Checking a proposed bound for ten Majorana fermions with ten couplings

The γᵢ are Hermitian, with γᵢγⱼ + γⱼγᵢ = 2δᵢⱼ, and act on 32 states, of both fermion parities. A string is a Hermitian product such as iγ₁γ₂, and squares to 1. A bound on the lowest eigenvalue E₀ is claimed by adding the numbered lines. Is the proof sound, and is the claim true?
  (a) H = 2iγ₂γ₁₀ + γ₁γ₂γ₃γ₆ − γ₁γ₄γ₅γ₁₀ + γ₂γ₄γ₉γ₁₀ − 4γ₂γ₆γ₇γ₉ − 2γ₃γ₄γ₈γ₁₀ + 4γ₃γ₅γ₇γ₉ + 2γ₄γ₅γ₈γ₁₀ − 2γ₄γ₆γ₇γ₉ − 3γ₆γ₇γ₈γ₁₀
    (1) γ₁γ₂γ₃γ₆ + 4γ₃γ₅γ₇γ₉ − γ₁γ₄γ₅γ₁₀ − 3γ₆γ₇γ₈γ₁₀ ≥ −3√3, as these anticommute
    (2) −4γ₂γ₆γ₇γ₉ − 2γ₄γ₆γ₇γ₉ ≥ −2√5, as these anticommute
    (3) 2iγ₂γ₁₀ − 2γ₃γ₄γ₈γ₁₀ + 2γ₄γ₅γ₈γ₁₀ ≥ −2√3, as these anticommute
    (4) γ₂γ₄γ₉γ₁₀ ≥ −1
    Claim: E₀ ≥ −1 − 5√3 − 2√5
  (b) H = iγ₂γ₁₀ + 4γ₁γ₂γ₃γ₆ − 2γ₁γ₄γ₅γ₁₀ − γ₂γ₄γ₉γ₁₀ + γ₂γ₆γ₇γ₉ − 2γ₃γ₄γ₈γ₁₀ + γ₃γ₅γ₇γ₉ − 2γ₄γ₅γ₈γ₁₀ + 3γ₄γ₆γ₇γ₉ − 4γ₆γ₇γ₈γ₁₀
    (1) 4γ₁γ₂γ₃γ₆ + γ₃γ₅γ₇γ₉ − 2γ₁γ₄γ₅γ₁₀ − 4γ₆γ₇γ₈γ₁₀ ≥ −√37, as these anticommute
    (2) γ₂γ₆γ₇γ₉ + iγ₂γ₁₀ ≥ −1, as when one string is ±1 the rest have mean 0
    (3) 3γ₄γ₆γ₇γ₉ − 2γ₃γ₄γ₈γ₁₀ − 2γ₄γ₅γ₈γ₁₀ ≥ −√17, as these anticommute
    (4) −γ₂γ₄γ₉γ₁₀ ≥ −1
    Claim: E₀ ≥ −2 − √17 − √37

Proved bounds are rounded outwards (lower ones down, upper ones up). Percentages come from the rounded numbers as printed.

(a) Line by line:
(1) (γ₁γ₂γ₃γ₆ + 4γ₃γ₅γ₇γ₉ − γ₁γ₄γ₅γ₁₀ − 3γ₆γ₇γ₈γ₁₀)² = 27, so the minimum is −3√3.
(2) (−4γ₂γ₆γ₇γ₉ − 2γ₄γ₆γ₇γ₉)² = 20, so the minimum is −2√5.
(3) (2iγ₂γ₁₀ − 2γ₃γ₄γ₈γ₁₀ + 2γ₄γ₅γ₈γ₁₀)² = 12, so the minimum is −2√3.
(4) (γ₂γ₄γ₉γ₁₀)² = 1, so the minimum is −1.
The left sides add up to H. So the proof is sound, and E₀ ≥ −1 − 5√3 − 2√5 ≥ −14.1324.

For an upper bound, start from the uniform mixture with γ₃γ₅γ₇γ₉ = iγ₂γ₁₀ = −1, γ₄γ₆γ₇γ₉ = 1. With c = cos θ and s = sin θ, U = exp(iθG/2) has U†PU = cP + i·sPG if P anticommutes with G. Apply U in turn for
  G = iγ₂γ₄, c₁ = 21/29, s₁ = −20/29
  G = iγ₃γ₅γ₆γ₈γ₉γ₁₀, c₂ = 15/17, s₂ = −8/17
  G = iγ₄γ₅γ₇γ₈γ₉γ₁₀, c₃ = 40/41, s₃ = 9/41
  G = iγ₃γ₄γ₇γ₈γ₉γ₁₀, c₄ = 40/41, s₄ = 9/41
Only products of the fixed strings have nonzero means in the starting state, so ⟨iγ₂γ₁₀⟩ = −c₁c₂c₃c₄ = −504000/828733, ⟨γ₁γ₂γ₃γ₆⟩ = ⟨γ₁γ₄γ₅γ₁₀⟩ = ⟨γ₂γ₄γ₉γ₁₀⟩ = 0, ⟨γ₂γ₆γ₇γ₉⟩ = −s₁ = 20/29, ⟨γ₃γ₄γ₈γ₁₀⟩ = c₂s₃ = 135/697, ⟨γ₃γ₅γ₇γ₉⟩ = −c₂c₃c₄ = −24000/28577, ⟨γ₄γ₅γ₈γ₁₀⟩ = −c₂c₃s₄ = −5400/28577, ⟨γ₄γ₆γ₇γ₉⟩ = c₁c₃c₄ = 33600/48749, ⟨γ₆γ₇γ₈γ₁₀⟩ = −s₂c₃c₄ = 12800/28577. This gives ⟨H⟩ = 2·(−504000/828733) − 4·(20/29) − 2·(135/697) + 4·(−24000/28577) + 2·(−5400/28577) − 2·(33600/48749) − 3·(12800/28577) ≤ −10.8218.

Hence −14.1324 ≤ E₀ ≤ −10.8218, a gap of 31% of the trial energy's depth below the spectrum's mean (at 0). Numerically (uncertified) E₀ ≈ −12.4721, so the lower bound has 50% of the slack.

(b) Line by line:
(1) (4γ₁γ₂γ₃γ₆ + γ₃γ₅γ₇γ₉ − 2γ₁γ₄γ₅γ₁₀ − 4γ₆γ₇γ₈γ₁₀)² = 37, so the minimum is −√37.
(2) (γ₂γ₆γ₇γ₉ + iγ₂γ₁₀)² = 2, so the minimum is −√2, not −1. It is reached where no one string is ±1.
(3) (3γ₄γ₆γ₇γ₉ − 2γ₃γ₄γ₈γ₁₀ − 2γ₄γ₅γ₈γ₁₀)² = 17, so the minimum is −√17.
(4) (−γ₂γ₄γ₉γ₁₀)² = 1, so the minimum is −1.
The left sides add up to H. With line (2) corrected, the argument proves only E₀ ≥ −√37 − √2 − √17 − 1 = −1 − √2 − √17 − √37 ≥ −12.6201, against the claimed −2 − √17 − √37 ≈ −12.2059.

For an upper bound, start from the uniform mixture with γ₁γ₂γ₃γ₆ = γ₂γ₆γ₇γ₉ = −1, γ₄γ₅γ₈γ₁₀ = 1. Apply U in turn for
  G = iγ₁γ₂γ₃γ₇γ₈γ₁₀, c₁ = 21/29, s₁ = −20/29
  G = iγ₂γ₄, c₂ = 15/17, s₂ = 8/17
  G = iγ₃γ₅, c₃ = 12/13, s₃ = 5/13
  G = iγ₁γ₈, c₄ = 40/41, s₄ = −9/41
Then ⟨iγ₂γ₁₀⟩ = ⟨γ₂γ₄γ₉γ₁₀⟩ = ⟨γ₃γ₅γ₇γ₉⟩ = 0, ⟨γ₁γ₂γ₃γ₆⟩ = −c₁c₂c₃c₄ = −151200/262769, ⟨γ₁γ₄γ₅γ₁₀⟩ = −c₂c₃s₄ = 1620/9061, ⟨γ₂γ₆γ₇γ₉⟩ = −c₂ = −15/17, ⟨γ₃γ₄γ₈γ₁₀⟩ = c₂s₃c₄ = 3000/9061, ⟨γ₄γ₅γ₈γ₁₀⟩ = c₂c₃c₄ = 7200/9061, ⟨γ₄γ₆γ₇γ₉⟩ = −s₂ = −8/17, ⟨γ₆γ₇γ₈γ₁₀⟩ = −s₁c₄ = 800/1189. This gives ⟨H⟩ = 4·(−151200/262769) − 2·(1620/9061) − 15/17 − 2·(3000/9061) − 2·(7200/9061) + 3·(−8/17) − 4·(800/1189) ≤ −9.8960. That does not contradict the claim.

On any set of mutually anticommuting strings P, Σ⟨P⟩² ≤ 1, because the operator Σ⟨P⟩P has the mean Σ⟨P⟩² and squares to that same number. These inequalities can be added with weights. The weighted sets
  1 × {γ₂γ₆γ₇γ₉, γ₄γ₆γ₇γ₉}
  3 × {γ₃γ₄γ₈γ₁₀, γ₄γ₅γ₈γ₁₀, γ₄γ₆γ₇γ₉}
  1 × {γ₁γ₂γ₃γ₆, γ₁γ₄γ₅γ₁₀, γ₃γ₅γ₇γ₉, γ₆γ₇γ₈γ₁₀}
  3 × {iγ₂γ₁₀, γ₁γ₂γ₃γ₆, γ₁γ₄γ₅γ₁₀, γ₆γ₇γ₈γ₁₀}
  2 × {γ₁γ₂γ₃γ₆, γ₂γ₄γ₉γ₁₀, γ₃γ₅γ₇γ₉, γ₆γ₇γ₈γ₁₀}
add up to 3⟨iγ₂γ₁₀⟩² + 6⟨γ₁γ₂γ₃γ₆⟩² + 4⟨γ₁γ₄γ₅γ₁₀⟩² + 2⟨γ₂γ₄γ₉γ₁₀⟩² + ⟨γ₂γ₆γ₇γ₉⟩² + 3⟨γ₃γ₄γ₈γ₁₀⟩² + 3⟨γ₃γ₅γ₇γ₉⟩² + 3⟨γ₄γ₅γ₈γ₁₀⟩² + 4⟨γ₄γ₆γ₇γ₉⟩² + 6⟨γ₆γ₇γ₈γ₁₀⟩² ≤ 10. By Cauchy–Schwarz, with each squared coupling divided by its coefficient in that sum,
  ⟨H⟩² ≤ 10·(1/3 + 16/6 + 4/4 + 1/2 + 1 + 4/3 + 1/3 + 4/3 + 9/4 + 16/6) = 805/6,
so E₀ ≥ −11.5831. The claim is true, though its proof was not sound.

Hence −11.5831 ≤ E₀ ≤ −9.8960, a gap of 17% of the trial energy's depth below the spectrum's mean (at 0). Numerically E₀ ≈ −11.0626, so the upper bound has 69% of the slack.